Three strictly correlated electrons in a dot of 14 squares

In the continuous plane, the density ρ is constant on unit squares, listed with their lowest corners: A (0,0) 0.25, B (1,0) 0.15, C (2,0) 0.15, D (0,1) 0.25, E (1,1) 0.2, F (2,1) 0.15, G (3,1) 0.1, H (0,2) 0.3, J (1,2) 0.25, K (3,2) 0.15, L (0,3) 0.4, M (1,3) 0.3, P (2,3) 0.2, Q (3,3) 0.15. Pairs at distance d repel with w = 1/d. V is the least mean repulsion of any plan, a joint distribution of the 3 positions with density ρ.

Bounds on V are rounded outwards (lower ones down, upper ones up). Gaps come from the printed numbers.

With ∫rρ = (4.6, 6.75) and ∫r²ρ = 29.80, the mean d² of a pair is at most (29.80 − 66.72/3) = 7.56, which would need a fixed centre of mass. As w is falling and convex in d², V ≥ 1.091.

A plan on cell centres becomes a continuous one, with the same distances, when all particles slide together across their cells. This one gives V ≤ 1.271:
probability | cells | d² | repulsion, rounded
0.2 | AJL | 5, 9, 2 | 0.4472 + 0.3333 + 0.7071 = 1.4876
0.05 | AJQ | 5, 18, 5 | 0.4472 + 0.2357 + 0.4472 = 1.1301
0.1 | BHP | 5, 10, 5 | 0.4472 + 0.3162 + 0.4472 = 1.2106
0.05 | BHQ | 5, 13, 10 | 0.4472 + 0.2774 + 0.3162 = 1.0408
0.05 | CHM | 8, 10, 2 | 0.3536 + 0.3162 + 0.7071 = 1.3769
0.1 | CHP | 8, 9, 5 | 0.3536 + 0.3333 + 0.4472 = 1.1341
0.15 | DFM | 4, 5, 5 | 0.5000 + 0.4472 + 0.4472 = 1.3944
0.1 | DGM | 9, 5, 8 | 0.3333 + 0.4472 + 0.3536 = 1.1341
0.15 | EKL | 5, 5, 10 | 0.4472 + 0.4472 + 0.3162 = 1.2106
0.05 | ELQ | 5, 8, 9 | 0.4472 + 0.3536 + 0.3333 = 1.1341

For a lower bound, take any plan and round each coordinate up or down at random, independently and without bias, to a mesh of spacing h. That adds a variance of h²/6 on average, so if w″ ≤ κ the repulsion rises by at most κh²/6 for each pair and axis, or κh² in all. Lowering 1/d to (3c² − d²)/(2c³) for d < c makes κ = 2/c³. Whatever the plan, each cell's weight goes equally to its corners, giving node occupations m. So for any potential u on the nodes, the rounded plan costs at least the mesh bound, Σmu + min(repulsion − Σu), minimized over all their configurations. For h = 1 and c = 2.6, with an optimal u rounded:
y = 0, x = 0, 1, 2, 3: m = 0.0625, 0.1, 0.075, 0.0375; u = 0.1, 0.172, 0.172, 0.095
y = 1, x = 0, 1, 2, 3, 4: m = 0.125, 0.2125, 0.1625, 0.1, 0.025; u = 0.246, 0.366, 0.356, 0.22, 0.058
y = 2, x = 0, 1, 2, 3, 4: m = 0.1375, 0.25, 0.15, 0.1, 0.0625; u = 0.314, 0.455, 0.461, 0.28, 0.1
y = 3, x = 0, 1, 2, 3, 4: m = 0.175, 0.3125, 0.1875, 0.125, 0.075; u = 0.276, 0.407, 0.397, 0.257, 0.078
y = 4, x = 0, 1, 2, 3, 4: m = 0.1, 0.175, 0.125, 0.0875, 0.0375; u = 0.14, 0.238, 0.229, 0.132, 0
Rounded down, Σmu is 0.8737 and the minimum is 0.2213, with particles at (1, 2), (1, 2) and (4, 3).

Finer meshes, with upper bounds from sliding plans across cells of side h (the best of which stands for V in gap/V), give
h | nodes | c | mesh bound | κh², rounded up | V ≥ | V ≤ | gap/V | time
1 | 24 | 2.6 | 1.095 | 0.114 | 0.981 | 1.271 | 24% | 0.03 s
1/2 | 76 | 2.3 | 1.156 | 0.042 | 1.114 | 1.213 | 8.2% | 0.1 s
1/3 | 156 | 2.2 | 1.170 | 0.021 | 1.149 | 1.205 | 4.7% | 0.6 s
1/4 | 264 | 2.1 | 1.179 | 0.014 | 1.165 | 1.201 | 3.0% | 3 s

Averages over the finest plan (uncertified):
one electron in | the others' centre | nearest neighbour
A, around (0.5, 0.5) | (1.8, 2.9) | 2.3
B, around (1.5, 0.5) | (1.4, 3.1) | 2.4
C, around (2.5, 0.5) | (1.1, 2.9) | 2.5
D, around (0.5, 1.5) | (2.2, 2.5) | 2.1
E, around (1.5, 1.5) | (1.8, 3.1) | 2.1
F, around (2.5, 1.5) | (0.8, 2.5) | 2.3
G, around (3.5, 1.5) | (0.9, 2.5) | 2.6
H, around (0.5, 2.5) | (2.1, 2.1) | 2.1
J, around (1.5, 2.5) | (1.3, 1.9) | 2.0
K, around (3.5, 2.5) | (0.8, 2.2) | 2.6
L, around (0.5, 3.5) | (1.9, 1.8) | 2.1
M, around (1.5, 3.5) | (1.6, 1.5) | 2.1
P, around (2.5, 3.5) | (1.0, 1.7) | 2.2
Q, around (3.5, 3.5) | (0.9, 2.1) | 2.7